34 particles with the image-screened repulsion 1/r − 1/√(r² + 1) in a periodic 2D cell

34 identical classical particles lie in a periodic cell of area 34, which is a 1 : 2 rectangle. They and their images interact by v(r) = 1/r − 1/√(r² + 1). Enclose e₀, the least value of the energy per particle e.

Bounds, including those on the frustration, are rounded outwards (lower ones down, upper ones up). Gaps come from the printed bounds.

The edges are 4.123, 8.246, and the wave exp(2πik·x) with indices (n₁ n₂) has k² = q/68, where q = 4n₁² + n₂². Take Ewald's split v = s + w with s = ∫ exp(−τr²) (1 − exp(−τ)) dτ/√(πτ) over τ > π, and let a hat denote the Fourier transform. Then e = b + ½ Σ s(r) + ½ Σ m ŵ(k). The first sum is over a particle's partners and images, averaged over particles, and the second over k ≠ 0, with m = |Σ exp(2πik·x)|²/1156. The constant is b = [ŵ(0) − w(0)]/2 = 1.64042. Both sums are nonnegative, so e₀ ≥ 1.6404.

A Bravais lattice fits if its reciprocal basis has integer indices with determinant ±34. The best found are:
basis | q | first three r (partners) | ½ Σ s | ½ Σ m ŵ | e, at most
(4 2) (1 9) | 68, 85 | 1 (2), 1.118 (4), 1.803 (4) | 0.020763 | 0.019469 | 1.68066
(4 −1) (2 8) | 65, 80 | 0.978 (2), 1.085 (2), 1.194 (2) | 0.022412 | 0.020960 | 1.68380
(2 7) (4 −3) | 65, 73 | 0.978 (2), 1.036 (2), 1.306 (2) | 0.023983 | 0.022393 | 1.68680
(1 8) (4 −2) | 68, 68 | 1 (4), 1.414 (4), 2 (4) | 0.024362 | 0.022743 | 1.68753
None of 304 numerical descents beats the first.

Following Delsarte and Yudin, move a function g(x) = Σ g_k cos(2πk·x)/34 from the first sum to the second. Both stay nonnegative if g lies below s summed over images and g_k ≥ −ŵ(k), and the bound rises by [g₀ − g(0)]/2. Linear programs find g, and Taylor bounds on boxes prove the inequality. Gaps are relative to the 0.0402 between b and the upper bound. Unused waves have g_k = 0, so their ½ Σ m ŵ is dropped, which is listed for the best trial on the same scale. The relaxed (dual) optimum can give an unused wave an impossible m ≤ −0.002, and the first with k² < 5.5 is named.
q up to | waves | lower bound | gap | dropped | violated | seconds
20 | 36 | 1.6439 | 91% | 48% | m(0 5) = −0.13 | 0.3
45 | 74 | 1.6564 | 60% | 48% | m(0 7) = −0.30 | 0.4
73 | 120 | 1.6612 | 48% | 21% | m(0 10) = −0.26 | 1.1
149 | 240 | 1.67814 | 6.3% | under 0.1% | m(6 3) = −0.33 | 1.8
225 | 356 | 1.67862 | 5.1% | under 0.1% | m(7 6) = −0.039 | 2.8
340 | 546 | 1.67867 | 5.0% | under 0.1% | m(4 17) = −0.071 | 4.7
So 1.67867 ≤ e₀ ≤ 1.68066.

Some waves of the best certificate, with m averaged over those related by symmetry (uncertified; 0 means zero within the solvers' tolerance):
indices | number | q | k | ŵ | ŵ + g_k | m, relaxed | m, trial
(0 1) | 2 | 1 | 0.121 | 2.44 | 2.47 | 0 | 0
(0 2) | 2 | 4 | 0.243 | 1.35 | 1.37 | 0 | 0
(1 0) | 2 | 4 | 0.243 | 1.35 | 1.37 | 0 | 0
(1 7) | 4 | 53 | 0.883 | 0.0274 | 0.00902 | 0 | 0
(3 5) | 4 | 61 | 0.947 | 0.0168 | 0.0022 | 0 | 0
(0 8) | 2 | 64 | 0.970 | 0.0141 | 0 | 0.0049 | 0
(4 0) | 2 | 64 | 0.970 | 0.0141 | 2.4×10⁻⁵ | 0 | 0
(2 7) | 4 | 65 | 0.978 | 0.0133 | 0.0011 | 0 | 0
(4 1) | 4 | 65 | 0.978 | 0.0133 | 0 | 0.0026 | 0
(1 8) | 4 | 68 | 1.000 | 0.0111 | 0 | 0.016 | 0
(4 2) | 4 | 68 | 1.000 | 0.0111 | 0 | 0.065 | 0.50
(3 6) | 4 | 72 | 1.029 | 0.00879 | 0 | 0.23 | 0
(4 3) | 4 | 73 | 1.036 | 0.00830 | 0 | 0.16 | 0
(2 8) | 4 | 80 | 1.085 | 0.00555 | 0 | 0.095 | 0
(4 4) | 4 | 80 | 1.085 | 0.00555 | 0 | 0.32 | 0
(0 9) | 2 | 81 | 1.091 | 0.00524 | 0 | 0.48 | 0
(1 9) | 4 | 85 | 1.118 | 0.00417 | 0 | 0.18 | 0.50
(3 7) | 4 | 85 | 1.118 | 0.00417 | 0 | 0.021 | 0.50
(4 5) | 4 | 89 | 1.144 | 0.00333 | 0 | 0.17 | 0
(2 9) | 4 | 97 | 1.194 | 0.00213 | 0.0010 | 0 | 0
(5 11) | 4 | 221 | 1.803 | 3.25×10⁻⁶ | 0.00013 | 0 | 0.50
Over all waves, and from unrounded values, the trial's ½ Σ (ŵ + g_k) m is 12% of the gap, with 7% from (5 11), and its pairs' s − g is the rest.

The infinite triangular crystal has e = 1.67780. This cell provably frustrates it, by between 0.00087 and 0.0029 per particle.